Weighted cluster bounds for the Kondo–Heisenberg model on the zigzag ladder at n = 1/4

Spin-½ electrons move on an infinite one-dimensional lattice. Each site i also has a localized spin ½, labelled i′. The bonds are of two types:
  α (first neighbours): j–(j+1), with t = 1, J′ = 0.5
  β (second neighbours): j–(j+2), with t = 0.5, J′ = 0.12
Each site has four bonds.

  H = Σ_bonds [−t T_ij + J′ S_i′·S_j′] + Σ_sites J_K S_i·S_i′,

with T_ij = Σ_σ (c†_iσ c_jσ + h.c.), n_i = n_i↑ + n_i↓ and S_i the spin at i. Here J_K = 6. There are n = 1/4 electrons per site, and e is the ground-state energy per site. How well do clusters of 2 to 5 sites bound e from below?

Bounds are rounded outwards (lower ones down, upper ones up), and levels are rounded down unless marked “about”. Unless stated otherwise, gaps and percentages come from the printed numbers.

Single bonds. Sharing each site's terms equally among its bonds writes H − μ Σ n_i, with μ = −5.5, as a sum of two-site operators h.
  α, 1 per cell: h = −T_12 + 0.5 S_1′·S_2′ + 1.5(S_1·S_1′ + S_2·S_2′) + 1.375(n_1 + n_2). With N = 0 to 4 electrons the lowest levels are −0.375, 0.875 − 0.75√3 ≥ −0.4241, −0.2220, 3.625 − 0.75√3 ≥ 2.3259 and 5.125.
  β, 1 per cell: h = −0.5 T_12 + 0.12 S_1′·S_2′ + 1.5(S_1·S_1′ + S_2·S_2′) + 1.375(n_1 + n_2). The levels are −0.09, −0.0722, 0.3696, 2.6778 and 5.41.
A cell has ⟨Σ n_i⟩ = 0.25, so e ≥ −0.4241 − 0.09 − 5.5 × 0.25 = −1.8891.

Upper bounds come from trial states. Uncorrelated sites, filled at random so as to minimize just the on-site terms, have energy −1.125. A Fermi sea among frozen local spins (hardly any net spin) gives e ≤ −0.9349. Matrix-product states of bond dimension 16, 40 and 100 give e ≤ −1.5381, −1.5402 and −1.5410. A gap is the distance from a lower bound to −1.5410, relative to the energy −1.125 + 1.5410 = 0.4160 gained over the uncorrelated sites.

Anderson's clusters. Averaging a ground state over the lattice's symmetries keeps its energy and gives equivalent terms equal means. So if a cluster operator h has the same total coefficient, for each type of term, as one cell of H − μ Σ n_i, then e − 0.25μ = ⟨h⟩, which is at least the lowest level λ of h over all sectors of particle number and Sᶻ. Each bound has its own best μ, and a cluster's means refer to a mixture of the lowest states of h with the right density. The table gives the lower bound on e when each total is shared equally, and when the shares are optimized.
row | sites | shape | bonds | largest sector | equal weights | optimized | gap | seconds
(a) | 0 1 2 | triangle | 2α 1β | 56 | −1.7107 | −1.6724 | 32% | <0.1
(b) | 0 1 2 3 | two triangles | 3α 2β | 346 | −1.6525 | −1.6344 | 22% | 0.2
(c) | 0 1 2 3 4 | three triangles | 4α 3β | 2252 | −1.6413 | −1.5961 | 13% | 1
Optimized, (b) with 4 sites beats every equal-weight row.

Number the sites as listed, from 1. Row (a) has bonds α 12 23, β 13. Its optimized weights, at μ = −5.81, round to
  h = −(T_12 + T_23)/2 − 0.5 T_13 + 3.75(S_1·S_1′ + S_3·S_3′)/2 + 2.25 S_2·S_2′ + 0.5(S_1′·S_2′ + S_2′·S_3′)/2 + 0.12 S_1′·S_3′ + 3.79(n_1 + n_3)/2 + 2.02 n_2.
With 0, 1, 2, … electrons the lowest levels are about −0.220, −0.222, 0.24, 1.02, 4.06, 7.49, 11.40. The proved minimum gives e ≥ −0.2223 − 5.81 × 0.25 = −1.6748. A separate certificate, not shown, has less rounded coefficients, and its own minimum over all particle numbers gives −1.6724.

Row (b) has bonds α 12 23 34, β 13 24. Its optimized weights, at μ = −5.467, round to
  h = −0.572(T_12 + T_34)/2 − 0.428 T_23 − 0.5(T_13 + T_24)/2 + 1.965(S_1·S_1′ + S_4·S_4′)/2 + 4.035(S_2·S_2′ + S_3·S_3′)/2 + 0.268(S_1′·S_2′ + S_3′·S_4′)/2 + 0.232 S_2′·S_3′ + 0.12(S_1′·S_3′ + S_2′·S_4′)/2 + 1.825(n_1 + n_4)/2 + 3.642(n_2 + n_3)/2.
The levels are about −0.222, −0.268, −0.18, 0.23, 0.73, 2.39, 4.08, 7.22, 10.71. The proved minimum gives e ≥ −0.2677 − 5.467 × 0.25 ≥ −1.6345. A separate certificate with less rounded coefficients gives −1.6344.

Row (c) has bonds α 12 23 34 45, β 13 24 35. In its certificate, at μ = −5.22, h is the sum over rows of the coefficient times the average of the operators.
operators | equal share | mean at equal shares (uncertified) | optimized coefficient, rounded
T_ij on α bonds, total −1:
  T_12, T_45 | 1/2 | 0.19 | −0.37
  T_23, T_34 | 1/2 | 0.48 | −0.63
T_ij on β bonds, total −0.5:
  T_13, T_35 | 2/3 | 0.37 | −0.33
  T_24 | 1/3 | 0.29 | −0.17
S_i·S_i′, total 6:
  S_1·S_1′, S_5·S_5′ | 2/5 | −0.08 | 1.4
  S_2·S_2′, S_4·S_4′ | 2/5 | −0.13 | 2.74
  S_3·S_3′ | 1/5 | −0.41 | 1.86
S_i′·S_j′ on α bonds, total 0.5:
  S_1′·S_2′, S_4′·S_5′ | 1/2 | −0.56 | 0.13
  S_2′·S_3′, S_3′·S_4′ | 1/2 | −0.04 | 0.37
S_i′·S_j′ on β bonds, total 0.12:
  S_1′·S_3′, S_3′·S_5′ | 2/3 | −0.03 | 0.06
  S_2′·S_4′ | 1/3 | −0.06 | 0.06
n_i, total 5.22:
  n_1, n_5 | 2/5 | 0.13 | 1.21
  n_2, n_4 | 2/5 | 0.22 | 2.36
  n_3 | 1/5 | 0.56 | 1.65
The levels are about −0.21, −0.292, −0.290, −0.18, 0.13, 0.51, 1.65, 2.80, 4.91, 7.17, 10.23. The proved minimum gives e ≥ −0.2921 − 5.22 × 0.25 = −1.5971. A separate certificate with less rounded coefficients gives −1.5961. Equal weights let ⟨S_2′·S_3′⟩ exceed ⟨S_1′·S_2′⟩ by 0.52, and the optimum brings both to about −0.26.

Reweighting (c) gains 0.0452, or 45% of its gap at equal weights. By the unrounded bounds of separate runs, reweighting only S_i·S_i′ with S_i′·S_j′ gives 75% of that gain, only n_i gives 68% and only T_ij gives 62%. Reweighting all but S_i·S_i′ with S_i′·S_j′ gives 69%, all but n_i gives 76% and all but T_ij gives 95%.

The gap 0.0551 of (c) splits among the terms of H by the difference of their uncertified means:
term | coefficient per site | mean in the bound | in the best trial state | part of the gap
T_ij on α bonds | −1 | 0.31725 | 0.29669 | 0.0206
T_ij on β bonds | −0.5 | 0.28972 | 0.20267 | 0.0435
S_i·S_i′ | 6 | −0.16672 | −0.17130 | −0.0275
S_i′·S_j′ on α bonds | 0.5 | −0.26071 | −0.22773 | 0.0165
S_i′·S_j′ on β bonds | 0.12 | −0.02746 | −0.01081 | 0.0020

Result: −1.5961 ≤ e ≤ −1.5410, a gap of 13%. The lower bound comes from the separate certificate for row (c).